Order of two Bloch levels at Γ in a tetragonal lattice with space group P4₂/ncm

A particle in the infinite continuum has H = −∇² + V, with

V = C₁ + C₂
C₁ = sin x sin 2z + sin y sin 2z
C₂ = cos x cos y cos z

The coordinates are the phases bᵢ·r of the cell's reciprocal basis, so ∇² = ∂x² + ∂y² + 0.25∂z², with energies in units of ħ²b₁²/2m. Reciprocal vectors G = (h, j, l) have integer entries, and |G|² = h² + j² + 0.25l².

At Bloch vector k = (0, 0, 0), sector A is even under (x, y, z) → (−y + π, −x + π, z), and odd under (−x + π, y, z + π) and (−y, x + π, −z + π). Sector B is even under (y, x, z), and odd under (−x + π, y, z + π) and (x + π, y + π, −z). Bound their lowest levels, E_A and E_B, and Δ = E_B − E_A.

Bounds are rounded outwards (lower ones down, upper ones up). Percentages and bounds on Δ come from the printed numbers.

Term by term V ≥ −(1×2 + 1×1) = −3, and subdividing the cell proves V ≥ v = −2.01.

Sector A has symmetrized waves of kinetic energy 0.25, 1.25, 2, …, of which eleven are needed.

function | kinetic energy t | mean square
f₁ = cos z | 0.25 | 1/2
f₂ = sin x sin z + sin y sin z | 1.25 | 1/2
f₃ = cos x cos y | 2 | 1/4
f₄ = sin x sin y cos z | 2.25 | 1/8
f₅ = cos 3z | 2.25 | 1/2
f₆ = cos x cos y cos 2z | 3 | 1/8
f₇ = sin x sin 3z + sin y sin 3z | 3.25 | 1/2
f₈ = cos 2x cos z + cos 2y cos z | 4.25 | 1/2
f₉ = sin x sin y cos 3z | 4.25 | 1/8
f₁₀ = sin 2x cos y sin 2z + cos x sin 2y sin 2z | 6 | 1/4
f₁₁ = cos 2x cos 3z + cos 2y cos 3z | 6.25 | 1/2

C₁f₁ = (1/2) f₂ + (1/2) f₇
C₂f₁ = (1/2) f₃ + (1/2) f₆
Vf₁ = 0.5 f₂ + 0.5 f₃ + 0.5 f₆ + 0.5 f₇
C₁f₂ = (1/2) f₁ + f₄ − (1/2) f₅ − (1/4) f₈ − f₉ + (1/4) f₁₁
C₂f₂ = (1/4) f₁₀
Vf₂ = 0.5 f₁ + f₄ − 0.5 f₅ − 0.25 f₈ − f₉ + 0.25 f₁₀ + 0.25 f₁₁

So f₁ has energy θ = 0.25, and squared couplings (after normalization) w₂ = 0.5² = 0.25, w₃ = 0.5²/2 = 0.125, w₆ = 0.5²/4 = 0.0625 and w₇ = 0.5² = 0.25. Orthogonal to f₁ and f₂, H ≥ t + v ≥ 2 − 2.01 = −0.01. So E = −0.49 is a lower bound if the Schur complement of H − E on f₁ and f₂ is nonnegative. Each other function lowers that by at most the product of its couplings over t + v − E, which leaves 1/2 × [[a, b], [b, c]], with
a = 0.74 − 0.125/0.48 − 0.0625/1.48 − 0.25/1.73 ≥ 0.292
c = 1.74 − 0.5/0.73 − 0.3125/2.73 − 0.03125/4.48 − 0.0625/4.73 ≥ 0.92
b = 0.5
As a > 0 and ac ≥ b², E_A ≥ −0.49. From above, f₁ + u f₂ has energy (0.25 + u + 1.25 u²)/(1 + u²), and u = −0.41 gives E_A ≤ 0.05.

Sector B starts at t = 0.25, 1.25, 2.25, …, of which eleven are needed.

function | t | mean square
g₁ = sin z | 0.25 | 1/2
g₂ = sin x cos z + sin y cos z | 1.25 | 1/2
g₃ = sin x sin y sin z | 2.25 | 1/8
g₄ = sin 3z | 2.25 | 1/2
g₅ = cos x cos y sin 2z | 3 | 1/8
g₆ = sin x cos 3z + sin y cos 3z | 3.25 | 1/2
g₇ = cos 2x sin z + cos 2y sin z | 4.25 | 1/2
g₈ = sin x sin y sin 3z | 4.25 | 1/8
g₉ = sin 2x cos y + cos x sin 2y | 5 | 1/2
g₁₀ = sin 2x cos y cos 2z + cos x sin 2y cos 2z | 6 | 1/4
g₁₁ = cos 2x sin 3z + cos 2y sin 3z | 6.25 | 1/2

C₁g₁ = (1/2) g₂ − (1/2) g₆
C₂g₁ = (1/2) g₅
Vg₁ = 0.5 g₂ + 0.5 g₅ − 0.5 g₆
C₁g₂ = (1/2) g₁ + g₃ + (1/2) g₄ − (1/4) g₇ + g₈ − (1/4) g₁₁
C₂g₂ = (1/4) g₉ + (1/4) g₁₀
Vg₂ = 0.5 g₁ + g₃ + 0.5 g₄ − 0.25 g₇ + g₈ + 0.25 g₉ + 0.25 g₁₀ − 0.25 g₁₁

Here θ = 0.25, and w₂ = 0.5² = 0.25, w₅ = 0.5²/4 = 0.0625 and w₆ = 0.5² = 0.25. Keeping g₁ and g₂, with E = −0.36 below 2.25 − 2.01:
a = 0.61 − 0.0625/1.35 − 0.25/1.6 ≥ 0.407
c = 1.61 − 0.5/0.6 − 0.3125/2.6 − 0.0625/3.35 − 0.03125/4.35 − 0.0625/4.6 ≥ 0.617
b = 0.5
As a > 0 and ac ≥ b², E_B ≥ −0.36. From above, g₁ + u g₂ has energy (0.25 + u + 1.25 u²)/(1 + u²), and u = −0.41 gives E_B ≤ 0.05.

So far −0.41 ≤ Δ ≤ 0.54, which leaves the order open. Now let P project on a sector's n functions of least kinetic energy, listed above or not. Ritz's upper bound ignores the rest. Schur's lower bound keeps the couplings to them, but lowers V to −2.01 among them. Aronszajn's lowers W = V + 2.01 ≥ 0 to WP(PWP)⁻¹PW, and also bounds the second level, which Temple's inequality needs.

sector | n | Ritz (upper) | Schur | Aronszajn | Temple | (upper − best lower)/splitting | time
A | 1 | 0.25 | −1.02 | −0.88 | no bound | 3031% | 6 ms
A | 3 | −0.01 | −0.38 | −0.28 | −1.85 | 724% | 6 ms
A | 7 | −0.129 | −0.164 | −0.160 | −0.232 | 83% | 6 ms
A | 16 | −0.1495 | −0.1517 | −0.1516 | −0.1621 | 5.6% | 6 ms
A | 38 | −0.151184 | −0.151197 | −0.151196 | −0.151331 | 0.032% | 9 ms
A | 87 | −0.15119488 | −0.15119489 | −0.15119489 | −0.15119499 | 2.7×10⁻⁵% | 17 ms
B | 1 | 0.25 | −0.99 | −0.87 | no bound | 3004% | 3 ms
B | 4 | 0.01 | −0.25 | −0.21 | −0.44 | 590% | 4 ms
B | 9 | −0.1074 | −0.1163 | −0.1155 | −0.1451 | 22% | 4 ms
B | 20 | −0.11358 | −0.11399 | −0.11397 | −0.11669 | 1.0% | 5 ms
B | 44 | −0.1139126 | −0.1139166 | −0.1139165 | −0.1139676 | 0.010% | 7 ms
B | 99 | −0.11391613 | −0.11391614 | −0.11391614 | −0.11391617 | 2.7×10⁻⁵% | 15 ms

Hence 0.03727874 ≤ Δ ≤ 0.03727876, and A is lower. Among all the levels at this k (uncertified), E_A is band 2 and E_B is band 3.

First-order perturbation theory gives Δ = 0, missing the splitting. Second order gives 0.25 − 0.25/1 − 0.125/1.75 − 0.0625/2.75 − 0.25/3 ≈ −0.1775 for A, which is provably too low, by about 71% of |Δ|. For B it gives 0.25 − 0.25/1 − 0.0625/2.75 − 0.25/3 ≈ −0.1061, which is provably too high, by about 21% of |Δ|.

Against E_B ≈ −0.11392, at n = 9 the Ritz value, −0.10743, is 0.00649 too high and the Schur bound, −0.11624, is 0.00232 too low. The omitted part of the state has mean kinetic energy 6.7 and mean potential −0.5 (uncertified), where the bound assumes −2.01. Giving every omitted function the least of their kinetic energies, 5.25, makes the Schur bound −0.12048, which multiplies its error by 2.8. Using the floor −3 instead makes the Schur bound −0.11881, which multiplies its error by 2.1.